Pairing of 29 active electrons in shells of a cubic grain: quasi-spin bounds

Above eight frozen levels, the model keeps five levels at ε = 0, 2, 3, 5, 7 (in model units), with room for 3, 6, 3, 3, 6 time-reversed pairs. Of the 29 electrons, one in level 1 stays unpaired (seniority 1), and its fixed energy 0 is left out. With p_j pairs in level j, and S₊ = Σ S_j₊ creating a pair in any state,
H = 4 p₂ + 6 p₃ + 10 p₄ + 14 p₅ − G S₊S₋, G = 2.
Bound the lowest energy E in this sector.

Bounds are rounded outwards (lower ones down, upper ones up), and the terms that go into them to the safe side. Gaps come from the printed numbers, unless stated otherwise.

Blocking leaves Ω = 2, 6, 3, 3, 6 places for 14 pairs. The levels are quasi-spins 1, 3, 3/2, 3/2, 3, with S_j₊S_j₋ = p_j(Ω_j − p_j + 1). The Fermi sea p = (2, 6, 3, 3, 0) gives E ≤ 72 − 2·(2·1 + 6·1 + 3·1 + 3·1) = 44. The total quasi-spin is ≤ 10, so its Casimir gives S₊S₋ ≤ 14·7 = 98 and E ≥ 72 − 2·98 = −124. The state φ that attains 98 fills each level to 7/10, and has energy (7/10)·156 − 196 ≤ −86.8.

Cauchy–Schwarz. Here the hole ordering S₊S₋ = S₋S₊ + 8 does better. With weights w = 0.11, 0.26, 0.17, 0.17, 0.29 of sum 1, S₋S₊ ≤ Σ S_j₋S_j₊/w_j, so H ≥ Σ f_j(p_j) − 16 with convex f_j:
f₁ = −(2/0.11)(p + 1)(2 − p), increments 0, 36.4
f₂ = 4 p − (2/0.26)(p + 1)(6 − p), increments −26.8, −11.4, 4.0, 19.4, 34.8, 50.2
f₃ = 6 p − (2/0.17)(p + 1)(3 − p), increments −5.8, 17.8, 41.3
f₄ = 10 p − (2/0.17)(p + 1)(3 − p), increments −1.8, 21.8, 45.3
f₅ = 14 p − (2/0.29)(p + 1)(6 − p), increments −13.6, 0.2, 14.0, 27.8, 41.6, 55.4
The 14 smallest increments end at 34.8 (next: 36.4) and give p = (1, 5, 2, 2, 4), so E ≥ −36.37 − 26.16 − 23.3 − 15.3 − 12.97 − 16 ≥ −130.1.

Schur complement. The state φ draws 14 of 20 places without replacement, so its energy variance is (14·6/19)·[1680/20 − (156/20)²] ≤ 102.4. Orthogonal to φ the quasi-spin is ≤ 9, so S₊S₋ ≤ 13·6 and H ≥ 72 − 2·78 = −84. The lower root of (−86.8 − E)(−84 − E) = 102.4 gives E ≥ −95.7.

Two-level pieces. Write H as a sum of four pieces, each with one step of the spectrum and a share of G, so that E is at least the sum of their minima. With q pairs above level k, a piece is tridiagonal in q, for two quasi-spins that Perron–Frobenius makes maximal.
k | piece | quasi-spins | q | lowest ≥
1 | 4 q − 0.32 S₊S₋ | 1, 9 | 12 to 14 | 18.26
2 | 2 q − 0.32 S₊S₋ | 4, 6 | 6 to 12 | −15.21
3 | 4 q − 0.7 S₊S₋ | 11/2, 9/2 | 3 to 9 | −44.67
4 | 4 q − 0.66 S₊S₋ | 7, 3 | 0 to 6 | −49.07
Piece 1 has diagonal (20.48, 26.4, 33.6) and off-diagonal −0.32·(√156, √140). Shifted by −18.26, its pivots are 2.22, 0.944, 0.16 > 0.
Piece 2 has diagonal (−4, −3.92, −2.56, 0.08, 4, 9.2, 15.68) and off-diagonal −0.32·(√336, √560, √648, √600, √440, √216). Shifted by 15.21, its pivots are 11.2, 8.22, 5.67, 3.60, 2.13, 3.22, 24 > 0.
Piece 3 has diagonal (−10.4, −14.8, −16.4, −15.2, −11.2, −4.4, 5.2) and off-diagonal −0.7·(√264, √500, √648, √672, √560, 18). Shifted by 44.67, its pivots are 34.3, 26.1, 18.9, 12.7, 7.45, 3.42, 3.5 > 0.
Summing all four, E ≥ −90.69.

Barta. No off-diagonal element of H is positive, so E is at least the least local energy Hψ/ψ of any ψ > 0. With the amplitude Π x_j^p_j on each placement of the 14 pairs, Hψ/ψ = Σ 2ε_j p_j − G[14 + (Σ p_j/x_j)(Σ (Ω_j − p_j) x_j)]. For x = 1, 0.9161, 0.8744, 0.7938, 0.7096, the five lowest of the 145 fillings p and the highest are
(2, 6, 0, 0, 6): 108 − 2·(14 + 17.005·5.0046) ≥ −90.21
(0, 2, 3, 3, 6): 140 − 2·(14 + 17.8489·5.6644) ≥ −90.21
(2, 6, 3, 0, 3): 84 − 2·(14 + 16.2082·4.5102) ≥ −90.21
(2, 0, 3, 3, 6): 132 − 2·(14 + 17.6657·5.4966) ≥ −90.21
(2, 6, 3, 3, 0): 72 − 2·(14 + 15.76·4.2576) ≥ −90.20
(0, 6, 3, 3, 2): 100 − 2·(14 + 16.5783·4.8384) ≥ −88.43
So E ≥ −90.21.

The projected BCS state (S₁₊ + 0.91 S₂₊ + 0.87 S₃₊ + 0.78 S₄₊ + 0.71 S₅₊)¹⁴|blocked⟩/14! has a squared norm of about 220, the t¹⁴ coefficient of (1 + t)² (1 + 0.8281 t)⁶ (1 + 0.7569 t)³ (1 + 0.6084 t)³ (1 + 0.5041 t)⁶. It has ⟨p⟩ ≈ 1.56, 4.46, 2.17, 2.03, 3.79 and, from unrounded values, Σ 2ε_j⟨p_j⟩ ≤ 104.1469 and ⟨S₊S₋⟩ ≥ 96.75325, so E ≤ 104.1469 − 2·96.75325 ≤ −89.359. Barta's least and greatest local energies Hψ/ψ for a converged ψ > 0 (145 components, 20 ms) give −89.363 ≤ E ≤ −89.362, with ⟨p⟩ ≈ 1.56, 4.46, 2.17, 2.04, 3.77. That upper bound is a gain of 133.362 on the sea, of which this projected state misses 0.0022%.

The column G = 2 gives the gap from each lower bound above to −89.362, as a share of that gain. The other two use their own gains, and retuned, unrounded bounds.
method | G = 0.5 | G = 2 | G = 8 | time
Casimir | 184% | 26% | 5.8% | <1 ms
Cauchy–Schwarz | 49% | 31% | 26% | 40 ms
Schur | 139% | 4.8% | 0.030% | <1 ms
two-level pieces | 18% | 1.0% | 0.055% | 70 ms
Barta | 19% | 0.64% | 0.032% | 30 ms